A one-dimensional complex A₂BC with contact forces

The real line holds two bosons A of mass 1 and charge −1, one particle B of mass 5 and charge −1 and one particle C of mass 1 and charge 6. H = Σpᵢ²/2mᵢ + Σgᵢⱼδ(xᵢ − xⱼ) over six pairs (ħ = 1), with the charges' products g(AA) = 1, g(AB) = 1, g(AC) = −6 and g(BC) = −6. Is A₂BC stable, and where is the bottom E of its spectrum?

Decimal bounds, including those on the margin of stability, are rounded outwards (lower ones down, upper ones up). Percentages come from the printed bounds.

A pair of reduced mass μ has the cusp exp(−κ|x|), with κ = −μg: κ(AA) = −1 × 1/2 = −1/2, κ(AB) = −1 × 5/6 = −5/6, κ(AC) = 6 × 1/2 = 3 and κ(BC) = 6 × 5/6 = 5. So AC is bound at −½ × 3 × 6 = −9 and BC is bound at −½ × 5 × 6 = −15.

Hall–Post: the internal kinetic energy is the sum of the pairs' relative ones with weights (mᵢ + mⱼ)/8, and each weight divides that pair's energy. Dropping the AA and AB repulsion leaves E ≥ −2 × 9/(1/4) − 15/(3/4) = −92.

Barta: E is at least the least Hψ/ψ of any positive ψ. The product ψ of the six cusps cancels every δ, and decays in each gap at the rate a = Σκ of the pairs spanning it. With vᵢ = −∂ᵢ ln ψ/mᵢ, the six orderings up to reflection have
ordering | a | v | Hψ/ψ = −Σ½mv² | probability
AABC | 5/3, 13/3, 11 | −5/3, −8/3, −4/3, 11 | −25/18 − 32/9 − 40/9 − 121/2 = −629/9 | 100/1171
AACB | 5/3, 13/3, 10/3 | −5/3, −8/3, 1, 2/3 | −25/18 − 32/9 − 1/2 − 10/9 = −59/9 | 330/1171
ABAC | 5/3, 20/3, 11 | −5/3, −1, −13/3, 11 | −25/18 − 5/2 − 169/18 − 121/2 = −664/9 | 65/1171
ABCA | 5/3, 20/3, 5/3 | −5/3, −1, 5, 5/3 | −25/18 − 5/2 − 25/2 − 25/18 = −160/9 | 429/1171
ACAB | 5/3, 20/3, 10/3 | −5/3, −5, 10/3, 2/3 | −25/18 − 25/2 − 50/9 − 10/9 = −185/9 | 429/2342
BAAC | 10/3, 20/3, 11 | −2/3, −10/3, −13/3, 11 | −10/9 − 50/9 − 169/18 − 121/2 = −689/9 | 65/2342
The least value, in BAAC, proves E ≥ −689/9 ≥ −76.5556. The probabilities go as 1/Πa, and averaging gives E ≤ −85415/3513 ≤ −24.3139.

The v need not be a gradient. Squaring ∂ᵢ + mᵢvᵢ proves E ≥ −max Σ½mv² whenever the separation speeds of two neighbours, before and after their exchange, add up to at least −2g: −2 for AA, −2 for AB, 12 for AC and 12 for BC. The optimum rounds to this, with v reversed and negated in mirror images.
ordering | v | Σ½mv²
AABC | −1.21, −2.21, −0.85, 7.65 | 34.2416
AACB | −4.16, −5.16, −1.37, 2.13 | 34.2463
ABAC | −0.67, −0.52, −3.88, 7.18 | 34.20385
ABCA | −2.69, −1.46, 4.54, 5.48 | 34.26805
ACAB | −5.42, −3.95, 4.26, 1.03 | 34.2155
BAAC | −0.26, −2.41, −3.41, 7.12 | 34.2343
In ABCA, for instance, AB has 1.23 − 3.23 = −2 with BACA, BC has 6 + 6 = 12 with ACBA and CA has 0.94 + 11.06 = 12 with ABAC. Hence E ≥ −34.26805.

For an upper bound, let the rate in a gap depend freely on the two groups that it separates: a = 3.2 for A–ABC, 6.1 for B–A₂C, 9 for C–A₂B, 6.2 for A₂–BC and 7.9 for AB–AC.
ordering | probability | v | Σ½mv² | contacts Σga
AABC | 0.1421 | −3.2, −3, −0.56, 9 | 50.90 | 3.2 + 6.2 − 54 = −44.6
AACB | 0.2097 | −3.2, −3, 0.1, 1.22 | 13.35 | 3.2 − 37.2 − 36.6 = −70.6
ABAC | 0.1115 | −3.2, −0.94, −1.1, 9 | 48.43 | 3.2 + 7.9 − 54 = −42.9
ABCA | 0.3137 | −3.2, −0.94, 4.7, 3.2 | 23.49 | 3.2 − 47.4 − 19.2 = −63.4
ACAB | 0.1645 | −3.2, −4.7, 1.8, 1.22 | 21.51 | −19.2 − 47.4 + 6.1 = −60.5
BAAC | 0.0585 | −1.22, −1.8, −1.1, 9 | 46.45 | 6.1 + 7.9 − 54 = −40
The unrounded entries give E ≤ −29.0470, and sums of 3, 8 and 24 such functions, with identical particles told apart and then symmetrized, give −29.6268, −30.2970 and −30.4745 (1.3 s).

Against E ≤ −30.4745, relative gaps are 202% for Hall–Post, 151% for Barta and 12% for the unrounded v, whose bound is −34.2374 (20 ms). Dropping the AA repulsion lowers that to −35.576. Dropping the AB repulsion lowers that to −37.836. Uncertified, the optimum's multipliers (and the trial state) give probability 0.253 (0.309) to ABCA, 0.134 (0.183) to AACB and 0.187 (0.164) to AABC, the trial state's three likeliest orderings, while ⟨δ⟩ is 1.16 (1.53) for AA, 1.45 (2.09) for AB, 3.35 (2.98) for AC and 5.39 (5.17) for BC.

The same bound on the fragments gives thresholds of at least −25.2267 for A + ABC, at least −17.8769 for B + A₂C, −15 for A₂ + BC, −9 for AB + AC and 0 for C + A₂B. So A₂BC is stable, by at least 5.2478, or about 17% of |E|.